Exactly solvable pieces for the SU(4) Heisenberg model on a bond-depleted simple cubic lattice, J = (1, 1/4, 2/3)

SU(4) spins, each with four colours, sit on an infinite simple cubic lattice with 1/6 of its bonds removed. Its 3D cell has four sites (A, B1, B2, C), and C(−1,0,0) is C shifted by (−1,0,0) cells. Each cell's ten bonds form three symmetry classes:
class 1, J₁ = 1: A–C, A–C(−1,0,0), A–C(0,−1,0), A–C(−1,−1,0) (making sheets)
class 2, J₂ = 1/4: B1–B2, B1–B2(1,0,0), B1–B2(0,1,0), B1–B2(1,1,0) (making sheets)
class 3, J₃ = 2/3: A–B1, A–B2(0,0,−1) (making three-site paths)
H = Σ J Pᵢⱼ counts each bond once, and Pᵢⱼ swaps two sites' colours. Bound the ground-state energy per site, e.

Decimal bounds are rounded outwards (lower ones down, upper ones up). Gaps and percentages come from the printed numbers.

Let pₖ be the mean of ⟨P⟩ over class k. The classes have 1, 1 and 1/2 bonds per site, so e = p₁ + (1/4)p₂ + (1/3)p₃. An operator inequality on a small piece, averaged over its symmetry copies, constrains p₁, p₂ and p₃ in any state. Minimizing e under such constraints gives a lower bound. A piece's sites are numbered as listed. The sum C of all swaps within a set equals Σ (column − row) over the boxes of its Young diagram, which has at most four rows, and subsets' diagrams combine by the Littlewood–Richardson rule. Diagrams are given by row lengths, in the order of the C terms.

Single bonds allow −1 ≤ p₁, p₂, p₃ ≤ 1, so e ≥ −19/12, with the optimum p = (−1, −1, −1).

Stars.
(a) On the four-arm star {A, C, C(−1,0,0), C(0,−1,0), C(−1,−1,0)}, P₁₂+P₁₃+P₁₄+P₁₅ = C(1…5) − C(2…5) has minimum −3, at [2,1³] [2,1,1] (C = −5, −2), and next −2, for example at [2,2,1] [2,2] (C = −2, 0). Its four bonds of class 1 give 4p₁ ≥ −3, which the last optimum's −4 violates.
(b) On the five-arm star {B1, A, B2, B2(1,0,0), B2(0,1,0), B2(1,1,0)}, P₁₂+P₁₃+P₁₄+P₁₅+P₁₆ = C(1…6) − C(2…6) has minimum −3, at [2,2,1,1] [2,2,1] (C = −5, −2) and [3,1³] [3,1,1] (C = −3, 0), and next −2, for example at [3,2,1] [3,2] (C = 0, 2). Its bonds 1–3, 1–4, 1–5, 1–6 (class 2) and 1–2 (class 3) give 4p₂ + p₃ ≥ −3, which the last optimum's −5 violates.
(c) On the six-arm star {A, B1, C, B2(0,0,−1), C(−1,0,0), C(0,−1,0), C(−1,−1,0)}, P₁₂+P₁₃+P₁₄+P₁₅+P₁₆+P₁₇ = C(1…7) − C(2…7) has minimum −3, at [2³,1] [2³] (C = −6, −3), [3,2,1,1] [3,2,1] (C = −3, 0) and [4,1³] [4,1,1] (C = 0, 3), and next −2. Its bonds 1–3, 1–5, 1–6, 1–7 (class 1) and 1–2, 1–4 (class 3) give 4p₁ + 2p₃ ≥ −3, which the last optimum's −6 violates.
By (a), (b) and (c), e = (11/96)(4p₁) + (1/16)(4p₂ + p₃) + (13/96)(4p₁ + 2p₃) ≥ −11/32 − 3/16 − 13/32 = −15/16, now at p = (−3/4, −3/4, 0).

Complete multipartite pieces gain nothing, as p = (−3/4, −3/4, 0) still satisfies both inequalities kept for these pieces: 4p₁ ≥ −4, from equal weights on the square {A, A(1,0,0), C, C(0,−1,0)} (opposite corners first); and 4p₂ ≥ −4, from equal weights on the square {B1, B1(1,0,0), B2(1,0,0), B2(1,1,0)} (opposite corners first).

Trial states give upper bounds.
A group of n sites, antisymmetrized in n colours, has P = −1 inside. Between groups of n and m sites with s colours in common, ⟨P⟩ = s/(nm).
Colour {A, B1, C(0,−1,0)} with 1,2,3, {B2, A(0,0,1), C(0,0,1)} with 1,3,4, {C, A(1,0,0), B1(1,0,0)} with 2,3,4 and {B1(0,0,1), B2(0,1,1), B2(1,1,1)} with 1,2,4, and repeat by (1,1,0), (1,0,1) and (1,−1,−1). Then p₁ = (3 × (−1) + 8 × 2/9 + 1/3)/12 = −2/27, p₂ = (2 × (−1) + 9 × 2/9 + 1/3)/12 = 1/36 and p₃ = (3 × (−1) + 3 × 2/9)/6 = −7/18, so e ≤ −85/432 < −0.1967.
Colour {A, C, A(0,1,0), C(−1,0,0)} with 1,2,3,4 and {B1, B1(0,1,0), B2(0,1,0), B2(1,1,0)} with 1,2,3,4, and repeat by (1,1,0), (1,−1,0) and (0,1,1). Then p₁ = (4 × (−1) + 4 × 1/4)/8 = −3/8, p₂ = (4 × (−1) + 4 × 1/4)/8 = −3/8 and p₃ = 1/4, so e ≤ −37/96 < −0.3854.
Random colours have e = 19/48, and the second state gains 25/32 on that.

Each row keeps the pieces above it, except in the last column. Gaps run from the exact fractions above to the −37/96 of the second state, relative to that gain.
pieces added | inequalities kept for these pieces (the strongest for each left side) | e ≥ | gap | e ≥ from these and single bonds
single bonds | 6 | −1.5834 | 153% | −1.5834
stars | 11 | −0.9375 | 71% | −0.9375
complete multipartite pieces | 2 | −0.9375 | 71% | −1.5834
Of the inequalities kept in all rows together, eight aren't printed above, as no bound in the table needs them.

So −0.9375 ≤ e ≤ −0.3854. The second state leaves slack 3/2 in (a), 7/4 in (b) and 2 in (c). Multiplied by 11/96, 1/16 and 13/96, that is 31%, 20% and 49% of the gap of 53/96. With e ≤ −37/96, single bonds and the lettered inequalities force −0.750 ≤ p₁ ≤ 0.073.

With unweighted pieces alone, the bound depends on the number of colours as follows:
colours | inequalities that decide | e ≥
2 | 4p₁ ≥ −1 (four-arm star); 4p₂ + p₃ ≥ −1 (five-arm star); 4p₁ + 2p₃ ≥ −1 (six-arm star) | −5/16
3 | 4p₁ ≥ −2 (four-arm star); 4p₂ + p₃ ≥ −2 (five-arm star); 4p₁ + 2p₃ ≥ −2 (six-arm star) | −5/8
4 | 4p₁ ≥ −3 (four-arm star); 4p₂ + p₃ ≥ −3 (five-arm star); 4p₁ + 2p₃ ≥ −3 (six-arm star) | −15/16
5 | p₁ ≥ −1 (bond); 4p₂ + p₃ ≥ −4 (five-arm star); 4p₁ + 2p₃ ≥ −4 (six-arm star) | −5/4
6 | p₁ ≥ −1 (bond); p₂ ≥ −1 (bond); 4p₁ + 2p₃ ≥ −5 (six-arm star) | −17/12
8 | p₁ ≥ −1 (bond); p₂ ≥ −1 (bond); p₃ ≥ −1 (bond) | −19/12